The order of the low levels of Be₄¹⁴⁺ (centred triangle, R = 0.8 bohr)

Two electrons move in the continuum around fixed nuclei: Be(2), Be(3) and Be(4) form an equilateral triangle, at a distance R from Be(1) at its centre, where R = 0.8. In atomic units Ĥ = h₁ + h₂ + 1/r₁₂, with h = −∇²/2 − 4/r_Be(1) − 4/r_Be(2) − 4/r_Be(3) − 4/r_Be(4). Energies omit the nuclear repulsion, 3·16/0.8 + 3·16/1.3856 ≈ 94.64. The point group is D3h, with Be(1) at (0, 0, 0), Be(2) at (0.80, 0, 0), Be(3) at (−0.40, 0.69, 0) and Be(4) at (−0.40, −0.69, 0). Levels are numbered 1¹A₁′, 2¹A₁′, … in each sector. How much of their order can be proved?

Bounds are rounded outwards (lower ones down, upper ones up). Gaps come from the printed numbers.

The states of h below −9.1 are counted by the eigenvalues above 1 of its Birman–Schwinger kernel. Expanding that in 1540 Sturmians, with a bound on the rest, shows that eigenvalue number 13 is at most 0.971, so there are only 12: 3×a₁′ + 3×e′ + a₂″ + e″. Gaussian orbitals |i⟩ approximate those, and a₂″ + a₁′ + 2×e′ + e″ more allow for correlation. Bounds on their residuals prove h ≥ Σ eᵢ|i⟩⟨i| − 9.1(1 − P), where P projects on all 20. These are the main ones used below, with their radius about the centre of charge, their mean inverse distance from each kind of centre (which shows where they sit) and their e:

orbital | √⟨r²⟩ | ⟨1/r_Be(1)⟩ | ⟨1/r_Be(2)⟩ | e
1a₁′ | 0.465 | 3.76 | 1.34 | −23.284
1e′ | 0.816 | 1.40 | 1.87 | −18.854
2a₁′ | 0.828 | 2.13 | 1.82 | −17.095
1a₂″ | 0.778 | 1.63 | 1.06 | −13.601
2e′ | 0.88 | 1.42 | 1.21 | −12.352
3a₁′ | 1.0 | 1.31 | 1.01 | −10.642
1e″ | 1.1 | 1.11 | 1.00 | −10.277

Without repulsion a configuration has its bare energy, the sum of its e. A state with an electron outside P is only known to lie above −23.284 − 9.1 = −32.384, a ceiling on every bound from these orbitals. Bazley's projection restores part of the repulsion: by Cauchy–Schwarz, 1/r₁₂ is at least the operator that is (Q r₁₂ Q)⁻¹ on a set Q of configurations and 0 elsewhere, so that replacement lowers every level. Here Q holds all 400 products, and the true Ĥ in the same space gives upper bounds (7.9 s). Each gap is relative to the level's distance below the one-electron ion at −23.281.

level | leading configuration (uncertified) | its bare energy | lower | upper | gap
1¹A₁′ | (1a₁′)² 98% | −23.284 − 23.284 = −46.568 | −44.569 | −44.387 | 0.86%
1³E′ | 1a₁′ 1e′ over 99% | −23.284 − 18.854 = −42.138 | −41.006 | −40.973 | 0.19%
1¹E′ | 1a₁′ 1e′ 98% | −23.284 − 18.854 = −42.138 | −40.731 | −40.631 | 0.58%
1³A₁′ | 1a₁′ 2a₁′ over 99% | −23.284 − 17.095 = −40.379 | −39.219 | −39.154 | 0.41%
2¹A₁′ | 1a₁′ 2a₁′ 94% | −23.284 − 17.095 = −40.379 | −38.825 | −38.565 | 1.7%
1³A₂′ | (1e′)² over 99% | −18.854 − 18.854 = −37.708 | −36.884 | −36.867 | 0.13%
2¹E′ | (1e′)² 90% | −18.854 − 18.854 = −37.708 | −36.576 | −36.493 | 0.63%
3¹A₁′ | (1e′)² 92% | −18.854 − 18.854 = −37.708 | −36.063 | −35.797 | 2.1%
1³A₂″ | 1a₁′ 1a₂″ over 99% | −23.284 − 13.601 = −36.885 | −35.653 | −35.600 | 0.43%
1¹A₂″ | 1a₁′ 1a₂″ 99% | −23.284 − 13.601 = −36.885 | −35.436 | −35.318 | 0.98%
2³E′ | 1e′ 2a₁′ over 99% | −18.854 − 17.095 = −35.949 | −35.065 | −35.030 | 0.30%
3³E′ | 1a₁′ 2e′ over 99% | −23.284 − 12.352 = −35.636 | −34.487 | −34.418 | 0.62%
3¹E′ | 1a₁′ 2e′ 79% | −23.284 − 12.352 = −35.636 | −34.466 | −34.324 | 1.3%
4¹E′ | 1e′ 2a₁′ 71% | −18.854 − 17.095 = −35.949 | −34.204 | −33.854 | 3.3%
4¹A₁′ | 1a₁′ 3a₁′ 60% | −23.284 − 10.642 = −33.926 | −32.986 | −32.873 | 1.2%
2³A₁′ | 1a₁′ 3a₁′ over 99% | −23.284 − 10.642 = −33.926 | −32.950 | −32.873 | 0.80%
5¹A₁′ | (2a₁′)² 56% | −17.095 − 17.095 = −34.190 | −32.827 | −32.571 | 2.8%
1³E″ | 1a₁′ 1e″ over 99% | −23.284 − 10.277 = −33.561 | −32.581 | −32.514 | 0.73%
1¹E″ | 1a₁′ 1e″ 97% | −23.284 − 10.277 = −33.561 | −32.568 | −32.496 | 0.78%

The same calculation puts every other level at −32.384 or above, so exactly 6·1 + 5·2 + 4·3 + 4·6 = 52 states lie lower, counting each level's spin and spatial degeneracy. The proved order is 1¹A₁′ < 1³E′ < 1¹E′ < 1³A₁′ < 2¹A₁′ < 1³A₂′ < 2¹E′ < 3¹A₁′ < 1³A₂″ < 1¹A₂″ < 2³E′ < {3³E′, 3¹E′} < 4¹E′ < {4¹A₁′, 2³A₁′} < {5¹A₁′, 1³E″, 1¹E″}, with chains of overlapping enclosures in braces. Within braces, 5¹A₁′ lies below 1¹E″. Repulsion puts 3¹E′ below 4¹E′, although 1a₁′ 2e′ starts 0.313 above 1e′ 2a₁′.

Separate Temple–Lehmann bounds with correlated Gaussians narrow 1¹A₁′ to [−44.3997762, −44.3997400], 1³E′ to [−40.975216, −40.975084], 1¹E′ to [−40.640484, −40.640297], 2¹A₁′ to [−38.5937, −38.5923] and 3¹A₁′ to [−35.8326, −35.8290].

Where one configuration makes up at least half of both a triplet and a singlet of the same symmetry, the best of these enclosures test Hund's rule. The means are those of the pure configuration in each spin:

configuration | levels | ⟨r₁₂⟩ | ⟨1/r₁₂⟩ | singlet − triplet | lower level
1a₁′ 1e′ | 1³E′, 1¹E′ | 0.962, 0.798 | 1.18, 1.58 | [0.334600, 0.334919] | triplet
1a₁′ 2a₁′ | 1³A₁′, 2¹A₁′ | 0.907, 0.839 | 1.23, 1.86 | [0.5603, 0.6267] | triplet
1a₁′ 1a₂″ | 1³A₂″, 1¹A₂″ | 0.893, 0.787 | 1.31, 1.64 | [0.164, 0.335] | triplet
1e′ 2a₁′ | 2³E′, 4¹E′ | 1.27, 0.838 | 0.913, 1.86 | [0.826, 1.211] | triplet
1a₁′ 2e′ | 3³E′, 3¹E′ | 0.945, 0.901 | 1.23, 1.45 | [−0.048, 0.163] | undecided
1a₁′ 3a₁′ | 2³A₁′, 4¹A₁′ | 1.08, 1.07 | 1.06, 1.19 | [−0.113, 0.077] | undecided
1a₁′ 1e″ | 1³E″, 1¹E″ | 1.08, 1.08 | 1.06, 1.12 | [−0.054, 0.085] | undecided